The order of the unnatural-parity 2p 3ℓ levels of the two-electron ion with Z = 1.2

Two electrons move in continuous space around a fixed nucleus of charge 1.2. In atomic units,
H = p₁²/2 + p₂²/2 − 1.2/r₁ − 1.2/r₂ + 1/r₁₂.
Without the repulsion, the lowest ¹Pᵉ, the second ³Pᵉ, the lowest ¹D° and the lowest ³D° levels coincide, in the shell 2p 3ℓ. The superscripts 1 and 3 mean symmetry and antisymmetry in the positions of 1 and 2. Only the levels of parity (−1)^(L+1) are meant (ᵉ is even and ° odd), whose sectors have no s orbitals. In all these sectors the continuum starts at E∞ = −0.18, the 2p energy of the one-electron ion. Prove in which order the levels lie, by enclosing their binding energies B = E∞ − E.

Bounds and intervals are rounded outwards (lower ends down, upper ends up). So are the percentages, which come from the printed intervals.

First-order perturbation theory, which proves no order, starts from B = 0.08000 and raises the energies by these amounts:
level | direct repulsion | exchange | B
¹Pᵉ | 0.10652 | −0.00917 | −0.01735
³Pᵉ | 0.10652 | 0.00917 | −0.03569
¹D° | 0.11869 | −0.00673 | −0.03196
³D° | 0.11869 | 0.00673 | −0.04542
It suggests the energy order ¹Pᵉ < ¹D° < ³Pᵉ < ³D°.

A proof needs an upper bound on one level to fall below a lower bound on another. Bazley's projection replaces 1/r₁₂ by the inverse of the matrix of r₁₂ on j hydrogenic states, which by Cauchy–Schwarz lowers every level. It bounds B for each level and for the next one of its sector:
level | j | B ≤ | next level's B ≤ | exponents of r₁, r₂ in its trial function
¹Pᵉ | 15 | 0.00530 | 0.00224 | (0.6, 0.16) (0.69, 0.69)
³Pᵉ | 22 | 0.00402 | 0.00187 | (0.6, 0.2) (0.69, 0.69)
¹D° | 27 | 0.00245 | 0.00135 | (0.6, 0.16) (0.69, 0.69)
³D° | 27 | 0.00242 | 0.00133 | (0.6, 0.12) (0.69, 0.69)

With ρ the bound on the next level, Temple's inequality E ≥ ⟨H⟩ − σ²/(ρ − ⟨H⟩) turns a function of small variance σ² into a lower bound, and Lehmann's method picks the best one. Rayleigh–Ritz gives the upper bound. The functions are those exponentials times angular factors and polynomials of degree up to Ω in r₁, r₂, r₁₂. Some exponents were tuned beforehand with dozens of terms, which the times leave out. Brackets give the best interval for B so far, Bazley's bound included. A level is refined, up to Ω = 11 or 380 terms, only while its interval overlaps another's, and otherwise keeps its last one.
Ω = 1 (up to 4 terms, 0.04 s): ¹Pᵉ [0.00482, 0.00530], ³Pᵉ [0, 0.00402], ¹D° [0.00134, 0.00245], ³D° [0.00210, 0.00242]. In energy, this puts ¹Pᵉ below ³Pᵉ, ¹D° and ³D°.
Ω = 2 (up to 12 terms, 0.1 s): ³Pᵉ [0.00287, 0.00402], ¹D° [0.00204, 0.00245], ³D° [0.00229, 0.00242]. In energy, this puts ³Pᵉ below ¹D° and ³D°.
Ω = 3 (up to 28 terms, 0.2 s): ¹D° [0.00225, 0.00245], ³D° [0.002336, 0.002416]. Nothing new is decided.
Ω = 4 (up to 55 terms, 0.4 s): ¹D° [0.002332, 0.002407], ³D° [0.002344, 0.002366]. Nothing new is decided.
Ω = 5 (up to 96 terms, 1 s): ¹D° [0.002356, 0.002373], ³D° [0.0023456, 0.0023485]. In energy, this puts ¹D° below ³D°.

So the energies obey ¹Pᵉ < ³Pᵉ < ¹D° < ³D°. Between neighbours whose order is proved, B falls by 16 to 46% from ¹Pᵉ to ³Pᵉ, 17 to 42% from ³Pᵉ to ¹D° and 0.31 to 1.2% from ¹D° to ³D°. First order misplaces ¹D° below ³Pᵉ. Contrary to Hund's first rule, ¹Pᵉ lies below ³Pᵉ and ¹D° lies below ³D°. Upper bounds on the energies alone would have put, for example, ³D° below ¹D° at Ω = 4.